Quantum free energy of scalar vibrations on the trillium lattice at T = 1/4

The infinite trillium lattice has sites A, B, C and D in each cell (r₁,r₂,r₃). The bonds are A–B, A–B(0,1,0), A–C, A–C(0,0,−1), A–D(0,1,−1), A–D(1,1,−1), B–C, B–C(−1,0,0), B–D, B–D(0,0,−1), C–D(1,0,0), C–D(1,1,0) and their translates, where a bare letter means cell 0. Each site has one displacement u, with mass 1. Bonds have energy ½κ(u − u′)², with κ = 1 on every bond. With ħ and Boltzmann's constant 1, bound W, the excess of the quantum over the classical free energy per mode.

Bounds are rounded outwards (lower ones down, upper ones up), and the gaps between them come from the printed numbers.

W is the mean of g = T ln(sinh y/y), y = 2√x, over the eigenvalues x = ω² of D, the matrix of force constants. As a sum of T ln(1 + x/ν²) over Matsubara frequencies ν, g(x) has derivatives of alternating sign. The largest absolute row sum of D is 12, so x ≤ 12.

Summing the squares in a row of Dᵏ gives the diagonal of D²ᵏ.
D²: 6² + 6×1² = 42; D⁴: 42² + 6×11² + 24×1² = 2514; D⁶: 318² + 6×101² + 6×16² + 6×15² + 12×14² + 18×2² + 30×1² = 167670; D⁸: 2514² + 6×882² + 6×189² + 6×168² + 12×144² + 18×40² + 6×21² + 12×19² + 6×18² + 6×16² + 12×4² + 14×3² + 36×2² + 24×1² = 11659986.

For k = 0, 1, …, the moments mₖ = ⟨xᵏ⟩ begin 1, 6, 42, 318, 2514, 20376, 167670, 1393398. The means of (12 − x)xᵏ begin 6, 30, 186, 1302, 9792, 76842.

A Gauss, Radau or Lobatto rule replaces the spectrum by a few weighted nodes with the same moments up to order K, fixing none, one or both ends of x's range as nodes. The others are the roots of a polynomial that is orthogonal under the weight which vanishes at those ends. The rule integrates a Hermite interpolant of g, whose remainder has one sign, so rules with a node at 0 give lower bounds and the others upper bounds.
K = 1: Lobatto gives (1/2) g(0) + (1/2) g(12), so W ≥ 0.537.
   Gauss gives g(6), so W ≤ 0.655.
K = 2: Radau gives (1/7) g(0) + (6/7) g(7), so W ≥ 0.628.
   Radau gives (6/7) g(5) + (1/7) g(12) ≈ 0.489 + 0.154, so W ≤ 0.643.
K = 3: Lobatto gives (3/31) g(0) + (750/899) g(31/5) + (2/29) g(12) ≈ 0 + 0.5592 + 0.0741, so W ≥ 0.6333.
   Gauss, from the roots of x² − 11x + 24, gives (2/5) g(3) + (3/5) g(8) ≈ 0.1528 + 0.4846, so W ≤ 0.6374.
K = 4: Radau, from the roots of x² − 12x + 31, gives (1/31) g(0) + 0.440592 g(6 − √5) + 0.52715 g(6 + √5) ≈ 0 + 0.201650 + 0.434786, so W ≥ 0.63643.
   Radau, from the roots of 3x² − 31x + 62, gives 0.344906 g((31 − √217)/6) + 0.6387 g((31 + √217)/6) + (1/61) g(12) ≈ 0.121313 + 0.498140 + 0.017621, so W ≤ 0.63708.
K = 5: Lobatto, from the roots of 124x² − 1433x + 3503, gives (91/3503) g(0) + 0.40959 g(3.5115) + 0.55915 g(8.0449) + (22/4163) g(12) ≈ 0 + 0.17745 + 0.45345 + 0.00568, so W ≥ 0.63658.
   Gauss, from the roots of 4x³ − 59x² + 245x − 264, gives 0.1426 g(1.679) + 0.38620 g(4.6884) + 0.471225 g(8.38220) ≈ 0.03353 + 0.20966 + 0.39360, so W ≤ 0.63679.
K = 6: Radau, from the roots of 44x³ − 728x² + 3643x − 5353, gives (79/5353) g(0) + 0.24305 g(2.6397) + 0.305134 g(5.45159) + 0.437056 g(8.45420) ≈ 0 + 0.083627 + 0.185780 + 0.367300, so W ≥ 0.636707.
   Radau, from the roots of 182x³ − 2566x² + 9923x − 9563, gives 0.1120305 g(1.454090) + 0.3884440 g(4.363445) + 0.498076 g(8.28137) + (79/54505) g(12) ≈ 0.0232507 + 0.1995254 + 0.4124275 + 0.0015579, so W ≤ 0.636762.

Gaps are relative to the last row's midpoint, W ≈ 0.637, and K = 9 is skipped.
K | W ≥ | W ≤ | gap/W
6 | 0.636707 | 0.636762 | 0.0086%
7 | 0.636722 | 0.636743 | 0.0033%
8 | 0.6367341 | 0.6367398 | 0.00089%
10 | 0.63673645 | 0.63673699 | 8.5×10⁻⁵%
These rules and 16 exact moments took 0.1 s. The Wigner–Kirkwood series begins 1 − 14/15 + 1696/945 − 6704/1575 ≈ −2.395, with growing terms from the second on. Over a range of T, K = 8 gives:
T | W ≥ | W ≤
1 | 0.236945 | 0.236946
1/2 | 0.419113 | 0.419114
1/4 | 0.636734 | 0.636740
1/8 | 0.82782 | 0.82795
1/16 | 0.96629 | 0.96671

Doubling the mass of every C changes the moments to 1, 21/4, 135/4, 957/4, 3573/2, …, and K = 10 then gives 0.57131923 ≤ W′ ≤ 0.57131990. The reduced isotopic partition-function ratio r per C has ln r = 4(W − W′)/T, so 1.046664 ≤ ln r ≤ 1.046685, where Bigeleisen and Mayer's first-order formula gives 2.00.